Order of two Bloch levels at X in a face-centred cubic lattice with space group Fd3̄m

A particle in the infinite continuum has H = −∇² + V, with

V = −4 C₁ + 1.5 C₂
C₁ = sin(x + y) sin z + cos(x − y) cos z
C₂ = cos 4x + cos 4y + cos 4z

Lengths are in units of a/2π and energies of (2πħ/a)²/2m, for a cube of side a. Reciprocal vectors G = (h, j, l) have integer entries that are all even or all odd, and |G|² = h² + j² + l².

At Bloch vector k = (1, 0, 0), sector A is even under (x, y, z) → (x, z, y), and odd under (−x, y + π/2, z + π/2) and (x, −z + π/2, −y + π/2). Sector B is even under (x, z, y), and odd under (−x + π/2, −z + π/2, y). Bound their lowest levels, E_A and E_B, and Δ = E_B − E_A.

Bounds are rounded outwards (lower ones down, upper ones up). Percentages, and bounds on Δ for this V, come from the printed numbers.

Term by term V ≥ −(4×2 + 1.5×3) = −12.5, and subdividing the cell proves V ≥ v = −10.2.

Sector A has symmetrized waves of kinetic energy 2, 5, 6, …, of which 14 are needed.

function | kinetic energy t | mean square
f₁ = cos(y + z) | 2 | 1/2
f₂ = cos x cos 2y + cos x cos 2z | 5 | 1/2
f₃ = cos 2x cos(y + z) | 6 | 1/4
f₄ = sin x sin(2y + 2z) | 9 | 1/4
f₅ = cos(3y − z) + cos(y − 3z) | 10 | 1
f₆ = cos 3x cos 2y + cos 3x cos 2z | 13 | 1/2
f₇ = sin 2x sin(3y + z) + sin 2x sin(y + 3z) | 14 | 1/2
f₈ = cos 2x cos(3y − z) + cos 2x cos(y − 3z) | 14 | 1/2
f₉ = cos 4x cos(y + z) | 18 | 1/4
f₁₀ = cos x cos(4y + 2z) + cos x cos(2y + 4z) | 21 | 1/2
f₁₁ = cos x cos(4y − 2z) + cos x cos(2y − 4z) | 21 | 1/2
f₁₂ = cos(5y + z) + cos(y + 5z) | 26 | 1
f₁₃ = cos 5x cos 2y + cos 5x cos 2z | 29 | 1/2
f₁₄ = cos x cos 6y + cos x cos 6z | 37 | 1/2

C₁f₁ = (1/2) f₂ + (1/2) f₄
C₂f₁ = (1/2) f₅ + f₉ + (1/2) f₁₂
Vf₁ = −2 f₂ − 2 f₄ + 0.75 f₅ + 1.5 f₉ + 0.75 f₁₂
C₁f₂ = (1/2) f₁ + (1/2) f₃ + (1/4) f₅ + (1/4) f₇ + (1/4) f₈
C₂f₂ = (1/2) f₂ + (1/2) f₆ + (1/2) f₁₀ + (1/2) f₁₁ + (1/2) f₁₃ + (1/2) f₁₄
Vf₂ = −2 f₁ + 0.75 f₂ − 2 f₃ − f₅ + 0.75 f₆ − f₇ − f₈ + 0.75 f₁₀ + 0.75 f₁₁ + 0.75 f₁₃ + 0.75 f₁₄

So f₁ has energy θ = 2, and squared couplings (after normalization) w₂ = 2² = 4, w₄ = 2²/2 = 2, w₅ = 0.75²×2 = 1.125, w₉ = 1.5²/2 = 1.125 and w₁₂ = 0.75²×2 = 1.125. Orthogonal to f₁ and f₂, H ≥ t + v ≥ 6 − 10.2 = −4.2. So E = −4.43 is a lower bound if the Schur complement of H − E on f₁ and f₂ is nonnegative. Each other function lowers that by at most the product of its couplings over t + v − E, which leaves 1/2 × [[a, b], [b, c]], with
a = 6.43 − 2/3.23 − 1.125/4.23 − 1.125/12.23 − 1.125/20.23 ≥ 5.397
c = 10.18 − 2/0.23 − 2/4.23 − 0.5625/7.23 − 2/8.23 − 1.125/15.23 − 0.5625/23.23 − 0.5625/31.23 ≥ 0.574
|b| = |−2 + 1.5/4.23| ≤ 1.646
As a > 0 and ac ≥ b², E_A ≥ −4.43. From above, f₁ + u f₂ has energy (2 − 4 u + 5.75 u²)/(1 + u²), and u = 0.43 gives E_A ≤ 1.14.

Sector B starts at t = 1, 2, 5, …, of which twelve are needed.

function | t | mean square
g₁ = cos x − sin x | 1 | 1
g₂ = sin(y + z) − cos(y − z) | 2 | 1
g₃ = cos x sin 2y − sin x sin 2y + cos x sin 2z − sin x sin 2z | 5 | 1
g₄ = sin 2x sin(y + z) − sin 2x cos(y − z) | 6 | 1/2
g₅ = cos 2x sin(y + z) + cos 2x cos(y − z) | 6 | 1/2
g₆ = cos 3x + sin 3x | 9 | 1
g₇ = sin x cos(2y + 2z) + cos x cos(2y − 2z) | 9 | 1/2
g₈ = cos(3y + z) + sin(3y − z) + cos(y + 3z) − sin(y − 3z) | 10 | 2
g₉ = cos x cos 4y − sin x cos 4y + cos x cos 4z − sin x cos 4z | 17 | 1
g₁₀ = cos 4x sin(y + z) − cos 4x cos(y − z) | 18 | 1/2
g₁₁ = cos 5x − sin 5x | 25 | 1
g₁₂ = sin(5y + z) − cos(5y − z) + sin(y + 5z) − cos(y − 5z) | 26 | 2

C₁g₁ = −(1/2) g₂ + (1/2) g₄ + (1/2) g₅
C₂g₁ = (1/2) g₆ + g₉ + (1/2) g₁₁
Vg₁ = 2 g₂ − 2 g₄ − 2 g₅ + 0.75 g₆ + 1.5 g₉ + 0.75 g₁₁
C₁g₂ = −(1/2) g₁ + (1/2) g₃ − (1/2) g₇
C₂g₂ = −(1/2) g₈ + g₁₀ + (1/2) g₁₂
Vg₂ = 2 g₁ − 2 g₃ + 2 g₇ − 0.75 g₈ + 1.5 g₁₀ + 0.75 g₁₂

Here θ = 1, and w₂ = 2² = 4, w₄ = 2²/2 = 2, w₅ = 2²/2 = 2, w₆ = 0.75² = 0.5625, w₉ = 1.5² = 2.25 and w₁₁ = 0.75² = 0.5625. Keeping g₁ and g₂, with E = −5.86 below 5 − 10.2:
a = 6.86 − 4/1.66 − 0.5625/4.66 − 2.25/12.66 − 0.5625/20.66 ≥ 4.124
c = 7.86 − 4/0.66 − 2/4.66 − 1.125/5.66 − 1.125/13.66 − 1.125/21.66 ≥ 1.037
b = 2
As a > 0 and ac ≥ b², E_B ≥ −5.86. From above, g₁ + u g₂ has energy (1 + 4 u + 2 u²)/(1 + u²), and u = −0.78 gives E_B ≤ −0.56.

So far −7 ≤ Δ ≤ 3.87, which leaves the order open. Now let P project on a sector's n functions of least kinetic energy, listed above or not. Ritz's upper bound ignores the rest. Schur's lower bound keeps the couplings to them, but lowers V to −10.2 among them. Aronszajn's lowers W = V + 10.2 ≥ 0 to WP(PWP)⁻¹PW, and also bounds the second level, which Temple's inequality needs.

sector | n | Ritz (upper) | Schur | Aronszajn | Temple | (upper − best lower)/splitting | time
A | 1 | 2.00 | −5.78 | −5.36 | no bound | 299% | 4 ms
A | 3 | 1.08 | −1.99 | −1.69 | no bound | 113% | 5 ms
A | 8 | 0.84 | 0.58 | 0.60 | 0.15 | 9.8% | 5 ms
A | 19 | 0.723 | 0.705 | 0.705 | 0.622 | 0.73% | 6 ms
A | 43 | 0.71096 | 0.71064 | 0.71065 | 0.70744 | 0.013% | 9 ms
A | 97 | 0.710713 | 0.710696 | 0.710696 | 0.710413 | 0.00069% | 23 ms
B | 1 | 1.00 | −8.67 | −8.25 | no bound | 376% | 4 ms
B | 3 | −0.89 | −5.04 | −4.63 | no bound | 152% | 4 ms
B | 8 | −1.39 | −2.56 | −2.24 | −5.37 | 35% | 4 ms
B | 18 | −1.684 | −1.778 | −1.772 | −2.207 | 3.6% | 5 ms
B | 40 | −1.7442 | −1.7488 | −1.7486 | −1.7908 | 0.18% | 9 ms
B | 88 | −1.747783 | −1.747838 | −1.747837 | −1.748878 | 0.0022% | 22 ms
B | 196 | −1.74783104 | −1.74783111 | −1.74783111 | −1.74783327 | 2.8×10⁻⁶% | 77 ms

Hence −2.45854411 ≤ Δ ≤ −2.45852704, and B is lower. Among all the levels at this k (uncertified), E_A is shared by bands 3 and 4 and E_B is shared by bands 1 and 2.

First-order perturbation theory gives Δ = −1. Second order gives 2 − 4/3 − 2/7 − 1.125/8 − 1.125/16 − 1.125/24 ≈ 0.123 for A, which is provably too low, by about 24% of |Δ|. For B it gives 1 − 4/1 − 4/5 − 0.5625/8 − 2.25/16 − 0.5625/24 ≈ −4.034, which is provably too low, by about 93% of |Δ|.

With λV in place of V, the two unrounded second-order sums predict Δ ≈ −1 − 3.158 λ².

λ | predicted | certified Δ
−1 | −4.16 | [−1.52, −1.51]
0.25 | −1.20 | [−1.17, −1.16]
0.5 | −1.79 | [−1.52, −1.51]
1 | −4.16 | [−2.46, −2.45]
2 | −13.6 | [−5.07, −5.06]
4 | −51.5 | [−10.5, −10.4]